Temple and Schur bounds for Fe₃Ni as a sulfide-bridged cubane

Site 1 is Fe³⁺ (s = 5/2); site 2 is Ni²⁺ (s = 1); sites 3, 4 are Fe²⁺ (s = 2). H = Σ J Sᵢ·Sⱼ over 6 bonds (model values, cm⁻¹):
J = 180 on 1–4
J = 150 on 1–2, 1–3, 2–3, 2–4
J = 100 on 3–4
Bound E(S), the lowest energy of total spin S, and find the ground state's spin.

Bounds are rounded outwards (lower ones down, upper ones up), and the squared elements w and the terms of Schur's sum are rounded up. Errors and differences come from the printed numbers.

With S(…) summing spins, H is H₀ = 100 S₃·S₄ + 150 S₁·S(3,4) + 150 S(1,3,4)·S₂ plus V = 30 S₁·S₄. If S(3,4) and S(1,3,4) have spins a and b, H₀ has Kambe's levels ε = −25 a(a+1) + 75 S(S+1) − 1406.25. Also 30 S₁·S₄ ≥ −30×2×(5/2 + 1) = −210.

By Weyl, a sector's nth level is at least its nth ε − 210; ρ is this bound for n = 2. Its first Kambe state has ⟨H⟩ = η ≥ E, where each bond of V adds J × projection factors × the dot product of the groups it joins. V's squared elements w to other states follow from 6j symbols, and only nonzero ones are listed. Temple gives E ≥ η − Σw/(ρ − η) if η < ρ. The Schur complement gives E ≥ L if L < ρ and Σ w/(ε − 210 − L) ≤ η − L.

S = 1/2, 6 multiplets: (a, b) = (4, 3/2) at ε = −1850, (3, 1/2) at −1650, (3, 3/2) at −1650, (2, 1/2) at −1500, …
  η = −1850 + 30×(1/2)×(−25/2) = −2037.5, and ρ = −1860.
  To (3, 3/2) at −1650: w = 30²×135/112 < 1085
  Temple: E ≥ −2037.5 − 1085/177.5 ≥ −2043.62.
  Schur: L = −2043.42 works, as 1085/183.42 ≤ 5.916 ≤ 5.92.

S = 3/2, 11 multiplets: (a, b) = (4, 3/2) at ε = −1625, (4, 5/2) at −1625, (3, 1/2) at −1425, (3, 3/2) at −1425, …
  η = −1625 + 30×(1/2)×(−25/2) = −1812.5. The lowest ε is degenerate, so Weyl's E ≥ −1835 stands.

Diagonalization certifies −2041.7224 ≤ E(1/2) ≤ −2041.7223. Errors from that upper end, relative to η − E ≈ −2037.5 + 2041.7223 = 4.2223, with Schur and Ritz keeping the lowest Kambe states exactly:
  Weyl: ≥ −2060 (433%)
  Temple: ≥ −2043.62 (45%)
  1 state: ≥ −2043.42 (40%), ≤ −2037.5 (100%)
  3 states: ≥ −2041.766 (1.0%), ≤ −2041.60 (2.9%)
  5 states: ≥ −2041.7233 (0.024%), ≤ −2041.7202 (0.050%)
Second-order perturbation theory, −2037.5 − 1085/200 ≈ −2042.93, is too low by 29% of η − E.

For other spins Weyl gives E(5/2) ≥ −1460 from (4, 3/2), E(7/2) ≥ −935 from (4, 5/2), E(9/2) ≥ −260 from (4, 7/2), and no less for the rest. So S = 1/2 is lowest, by between −1835 + 2041.7223 = 206.7223 and −1812.5 + 2041.7224 = 229.2224 cm⁻¹.